The 4dσ level of FO¹⁶⁺ at R = 2.5 bohr

An electron in ℝ³ has H = −½Δ − 9/r_A − 8/r_B in atomic units, with A and B fixed 2.5 apart. In ξ = (r_A+r_B)/2.5 and η = (r_B−r_A)/2.5, 4dσ has axial angular momentum m = 0, one node in ξ and 2 nodes in η. We enclose the 4dσ eigenvalue E.

Bounds are rounded outwards (lower ones down, upper ones up). Gaps and percentages come from the printed numbers, unless stated otherwise.

At R = 0 the level is the 4d state of charge 17, at −289/32. 2sσ, 3pσ and 4dσ never cross, so at large R they end at −81/8 (n = 2 on A), −8 (n = 2 on B) and −9/2 (n = 3 on A), 4dσ with parabolic numbers n₁ = 1, n₂ = 1.

With E = −(8/25)p², 2r_Ar_B(H−E) splits into
X = −∂(ξ²−1)∂ + p²(ξ²−1) − 42.5ξ on ξ > 1 and Y = −∂(1−η²)∂ + p²(1−η²) − 2.5η on |η| < 1.
Let α be X's second eigenvalue, and β Y's third. Both grow with p, and they cancel at the p of 4dσ. So any p and λ with α ≥ λ ≥ −β prove E ≥ −(8/25)p², and the reverse inequalities prove the reverse.

For a lower bound take p = 4.94 and λ = −21.3, and put ν = 42.5/2p = 2125/494 and x = 9.88(ξ−1). Expand in Laguerre functions, f = e^(−x/2) Σ cₖLₖ(x). X is the diagonal 19.76(k+1/2) − ν(ν−1) − 42.5, plus D†D with D = x d/dx + x/2 − 1631/494. D†D is a sum of squares that link neighbouring k. Dropping the squares that reach k ≥ 3 can only lower X + 21.3. It leaves a diagonal tail ≥ 33.7 and this form, exact in the proof and rounded here:
−25.52c₀² − 5.762c₁² + 14.00c₂² + (3.302c₀ + c₁)² + (2.302c₁ + 2c₂)².
Gaussian elimination, here and below on the exact form, gives the pivots −14.6 (c₀), 1.28 (c₁), 1.45 (c₂). Each negative one counts an eigenvalue under λ, and with one negative pivot, α ≥ −21.3.

On series Σ (2l+1)uₗPₗ(η) of Legendre polynomials, Y − 21.3 has the form Σ [(2l+1)(l²+l−23.8)uₗ² + 2.5(l+1)(uₗ−uₗ₊₁)² + 24.4036(l+1)(l+2)(uₗ−uₗ₊₂)²/(2l+3)]. Dropping the squares that reach l ≥ 8 leaves a tail ≥ 48.2 and this symmetric 8×8 band matrix:
l | diagonal | to l+1 | to l+2 | pivot
0 | −5.031 | −2.5 | −16.27 | −5.03
1 | −28.62 | −5 | −29.28 | −27.4
2 | −18.40 | −7.5 | −41.83 | 34.6
3 | 18.41 | −10 | −54.23 | 46.4
4 | 96.69 | −12.5 | −66.56 | 34.6
5 | 228.8 | −15 | −78.84 | 120
6 | 335.7 | −17.5 | – | 139
7 | 579.3 | – | – | 485
With 2 negative pivots, β ≥ 21.3 and E ≥ −(8/25)(4.94)² ≥ −7.81.

For an upper bound keep every square, but set the coefficients with k ≥ 3 or l ≥ 8 to zero, which can only raise α and β. At p = 4.9, λ = −21.4 and ν = 425/98, X + 21.4 gives
−25.77c₀² − 6.171c₁² + 13.43c₂² + (3.337c₀ + c₁)² + (2.337c₁ + 2c₂)² + (1.337c₂)²,
with pivots −14.6 (c₀), 1.05 (c₁), −1.58 (c₂), so α < −21.4. Y − 21.4 gives Σ [(2l+1)(l²+l−23.9)uₗ² + 2.5(l+1)(uₗ−uₗ₊₁)² + 24.01(l+1)(l+2)(uₗ−uₗ₊₂)²/(2l+3)]:
l | diagonal | to l+1 | to l+2 | pivot
0 | −5.393 | −2.5 | −16.01 | −5.39
1 | −29.39 | −5 | −28.81 | −28.2
2 | −19.83 | −7.5 | −41.16 | 27.9
3 | 16.37 | −10 | −53.36 | 42.2
4 | 94.04 | −12.5 | −65.48 | 18.8
5 | 225.5 | −15 | −77.57 | 56.3
6 | 422.9 | −17.5 | – | −303
7 | 698.3 | – | – | 795
With 3 negative pivots, β < 21.4 and E < −7.68.

Keeping N Laguerre and L Legendre terms, and tuning p, gives these bounds on E. The spreads are the distances between the two bounds on α, and on β, at the true p.
N | L | α spread | β spread | lower | upper | gap/(−E) | time
0 | 0 | – | – | −17.6 | none | – | 4 ms
3 | 4 | 0.1 | 6 | −9.19 | −7.29 | 25% | 6 ms
3 | 6 | 0.1 | 2 | −8.12 | −7.67 | 5.8% | 7 ms
3 | 8 | 0.1 | 0.06 | −7.752 | −7.719 | 0.43% | 8 ms
4 | 10 | 5×10⁻⁵ | 0.0006 | −7.72422 | −7.72409 | 0.0017% | 8 ms
4 | 12 | 5×10⁻⁵ | 2×10⁻⁶ | −7.724113 | −7.724102 | 0.00014% | 6 ms
5 | 12 | 8×10⁻⁸ | 2×10⁻⁶ | −7.72410502 | −7.72410458 | 5.7×10⁻⁶% | 7 ms
The first row, with no squares, solves 6p + 21.25/p − 451.5625/p² = 39. With long cuts but one whole group of squares omitted, the bound is −14.8 without p²(1−η²) (92% too low), −8.79 without D†D (14% too low) and −8.12 without 2.5(1−η) (5.1% too low).

Uncertified, the eigenfunctions of X and Y for 4dσ have ⟨ξ⟩ = 1.358, ⟨ξ²⟩ = 1.929, ⟨η⟩ = 0.407 and ⟨η²⟩ = 0.361. So ⟨1/r_A⟩ = (4/5)(1.358 + 0.407)/(1.929 − 0.361) = 0.901, ⟨1/r_B⟩ = (4/5)(1.358 − 0.407)/(1.929 − 0.361) = 0.485. Their unrounded values give ⟨−½Δ⟩ = 4.26 and, by the virial theorem, dE/dR = 1.4.

Going through the components of 4d, cuts that reach a gap of 0.01% before rounding give:
level | ξ, η nodes | p | N | L | E
4dσ | 1, 2 | 4.9 | 4 | 10 | [−7.7243, −7.7240]
4dπ | 1, 1 | 4.5 | 4 | 8 | [−6.5021, −6.5019]
4dδ | 1, 0 | 4.0 | 4 | 7 | [−5.0458, −5.0456]
This proves 4dσ < 4dπ < 4dδ.